Order of two Bloch levels at X in a face-centred cubic lattice with space group Fm3̄c

A particle in the infinite continuum has H = −∇² + V, with

V = 2 C₁ − 2 C₂
C₁ = cos 4x + cos 4y + cos 4z
C₂ = cos 5x cos 3y cos z − cos 5x cos y cos 3z + cyclic

Lengths are in units of a/2π and energies of (2πħ/a)²/2m, for a cube of side a. Reciprocal vectors G = (h, j, l) have integer entries that are all even or all odd, and |G|² = h² + j² + l².

At Bloch vector k = (1, 0, 0), sector A is even under (x, y, z) → (x, −y, z), and odd under (−x, y, z) and (x + π, −z, −y). Sector B is even under (−x, y, z), (x, −y, z) and (x, z, y + π). Bound their lowest levels, E_A and E_B, and Δ = E_B − E_A. “+ cyclic” adds the two images, under x → y → z → x, of all the terms before it in its sum.

Bounds are rounded outwards (lower ones down, upper ones up), and each term in a sum's upper bound is rounded up. Percentages, and bounds on Δ for this V, come from the printed numbers.

Term by term V ≥ −(2×3 + 2×6) = −18, and subdividing the cell proves V ≥ v = −6.13.

Sector A has symmetrized waves of kinetic energy 1, 5, 9, …, of which nine are needed.

function | kinetic energy t | mean square
f₁ = sin x | 1 | 1/2
f₂ = sin 3x | 9 | 1/2
f₃ = sin x cos 4y + sin x cos 4z | 17 | 1/2
f₄ = sin 5x | 25 | 1/2
f₅ = sin 4x cos 3y cos z − sin 4x cos y cos 3z | 26 | 1/4
f₆ = sin 2x cos 5y cos z − sin 2x cos y cos 5z | 30 | 1/4
f₇ = sin 2x cos 5y cos 3z − sin 2x cos 3y cos 5z | 38 | 1/4
f₈ = sin 4x cos 5y cos z − sin 4x cos y cos 5z | 42 | 1/4
f₉ = sin 6x cos 3y cos z − sin 6x cos y cos 3z | 46 | 1/4

C₁f₁ = −(1/2) f₂ + f₃ + (1/2) f₄
C₂f₁ = −(1/2) f₅ + (1/2) f₆ + (1/2) f₇ − (1/2) f₈ + (1/2) f₉
Vf₁ = −f₂ + 2 f₃ + f₄ + f₅ − f₆ − f₇ + f₈ − f₉

So f₁ has energy θ = 1, and squared couplings (after normalization) w₂ = 1² = 1, w₃ = 2² = 4, w₄ = 1² = 1, w₅ = 1²/2 = 0.5, w₆ = 1²/2 = 0.5, w₇ = 1²/2 = 0.5, w₈ = 1²/2 = 0.5 and w₉ = 1²/2 = 0.5. W = V − v is nonnegative with mean 6.13 in f₁, so Cauchy–Schwarz gives W ≥ |Wf₁⟩⟨Wf₁|/⟨f₁, Wf₁⟩ (Aronszajn). This rank-one term lifts the lowest level of −∇² + v from −5.13 to at least E, for any E between that and the next level, −1.13, at which Σ w/(t + v − E) ≤ 6.13²/(E + 5.13) − 6.13. At E = −1.14 the left side is 1/4.01 + 4/12.01 + 1/20.01 + 0.5/21.01 + 0.5/25.01 + 0.5/33.01 + 0.5/37.01 + 0.5/41.01 ≤ 0.250 + 0.334 + 0.050 + 0.024 + 0.020 + 0.016 + 0.014 + 0.013 = 0.721 and the right is at least 3.287, so E_A ≥ −1.14. V averages 0 in f₃, so f₁ + u f₃ has energy (1 + 4 u + 17 u²)/(1 + u²), and u = −0.12 gives E_A ≤ 0.76.

Sector B starts at t = 1, 5, 9, …, of which ten are needed.

function | t | mean square
g₁ = cos x | 1 | 1/2
g₂ = cos 3x | 9 | 1/2
g₃ = cos x cos 4y + cos x cos 4z | 17 | 1/2
g₄ = cos 5x | 25 | 1/2
g₅ = cos 4x cos 3y cos z − cos 4x cos y cos 3z | 26 | 1/4
g₆ = cos 2x cos 5y cos z − cos 2x cos y cos 5z | 30 | 1/4
g₇ = cos 5y cos 3z − cos 3y cos 5z | 34 | 1/2
g₈ = cos 2x cos 5y cos 3z − cos 2x cos 3y cos 5z | 38 | 1/4
g₉ = cos 4x cos 5y cos z − cos 4x cos y cos 5z | 42 | 1/4
g₁₀ = cos 6x cos 3y cos z − cos 6x cos y cos 3z | 46 | 1/4

C₁g₁ = (1/2) g₂ + g₃ + (1/2) g₄
C₂g₁ = (1/2) g₅ − (1/2) g₆ + (1/2) g₇ + (1/2) g₈ − (1/2) g₉ + (1/2) g₁₀
Vg₁ = g₂ + 2 g₃ + g₄ − g₅ + g₆ − g₇ − g₈ + g₉ − g₁₀

Here θ = 1, and w₂ = 1² = 1, w₃ = 2² = 4, w₄ = 1² = 1, w₅ = 1²/2 = 0.5, w₆ = 1²/2 = 0.5, w₇ = 1² = 1, w₈ = 1²/2 = 0.5, w₉ = 1²/2 = 0.5 and w₁₀ = 1²/2 = 0.5. Now W has mean 6.13, and E = −1.14 lies between −5.13 and −1.13. The sum is 1/4.01 + 4/12.01 + 1/20.01 + 0.5/21.01 + 0.5/25.01 + 1/29.01 + 0.5/33.01 + 0.5/37.01 + 0.5/41.01 ≤ 0.250 + 0.334 + 0.050 + 0.024 + 0.020 + 0.035 + 0.016 + 0.014 + 0.013 = 0.756, against 6.13²/3.99 − 6.13 ≥ 3.287, so E_B ≥ −1.14. V averages 0 in g₃, so g₁ + u g₃ has energy (1 + 4 u + 17 u²)/(1 + u²), and u = −0.12 gives E_B ≤ 0.76.

So far −1.9 ≤ Δ ≤ 1.9, which leaves the order open. Now let P project on a sector's n functions of least kinetic energy, listed above or not. Ritz's upper bound ignores the rest. Schur's lower bound keeps the couplings to them, but lowers V to −6.13 among them. Aronszajn's lowers W = V + 6.13 ≥ 0 to WP(PWP)⁻¹PW, and also bounds the second level, which Temple's inequality needs.

sector | n | Ritz (upper) | Schur | Aronszajn | Temple | (upper − best lower)/splitting | time
A | 1 | 1.00 | −1.14 | −1.14 | no bound | 8090% | 5 ms
A | 4 | 0.88 | 0.35 | 0.39 | −0.93 | 1852% | 5 ms
A | 9 | 0.64 | 0.48 | 0.49 | −0.12 | 567% | 6 ms
A | 22 | 0.540 | 0.511 | 0.511 | 0.327 | 110% | 9 ms
A | 49 | 0.51549 | 0.51507 | 0.51508 | 0.50873 | 1.5% | 17 ms
A | 109 | 0.5151100 | 0.5151049 | 0.5151050 | 0.5149724 | 0.019% | 46 ms
A | 242 | 0.51510522 | 0.51510520 | 0.51510517 | 0.51510487 | 7.6×10⁻⁵% | 0.2 s
B | 1 | 1.00 | −1.14 | −1.14 | no bound | 8090% | 5 ms
B | 4 | 0.88 | 0.32 | 0.37 | −1.93 | 1928% | 6 ms
B | 9 | 0.64 | 0.44 | 0.45 | −0.32 | 718% | 7 ms
B | 20 | 0.526 | 0.482 | 0.483 | 0.219 | 163% | 9 ms
B | 46 | 0.48954 | 0.48857 | 0.48859 | 0.47529 | 3.6% | 17 ms
B | 102 | 0.488675 | 0.488652 | 0.488652 | 0.488135 | 0.087% | 43 ms
B | 228 | 0.48865351 | 0.48865346 | 0.48865343 | 0.48865174 | 0.00019% | 0.2 s

Hence −0.02645176 ≤ Δ ≤ −0.02645169, and B is lower. Among all the levels at this k (uncertified), E_A is band 2 and E_B is band 1.

First-order perturbation theory gives Δ = 0, missing the splitting. Second order gives 1 − 1/8 − 4/16 − 1/24 − 0.5/25 − 0.5/29 − 0.5/37 − 0.5/41 − 0.5/45 ≈ 0.50927 for A, which is provably too low, by about 22% of |Δ|. For B it gives 1 − 1/8 − 4/16 − 1/24 − 0.5/25 − 0.5/29 − 1/33 − 0.5/37 − 0.5/41 − 0.5/45 ≈ 0.47897, which is provably too low, by about 37% of |Δ|.

With λV in place of V, the two unrounded second-order sums predict Δ ≈ −0.0303 λ².

λ | predicted | certified Δ
−1 | −0.0303 | [−0.0299, −0.0298]
0.25 | −0.00189 | [−0.00186, −0.00185]
0.5 | −0.00758 | [−0.00720, −0.00719]
1 | −0.0303 | [−0.0265, −0.0264]
2 | −0.121 | [−0.0837, −0.0836]
4 | −0.485 | [−0.192, −0.191]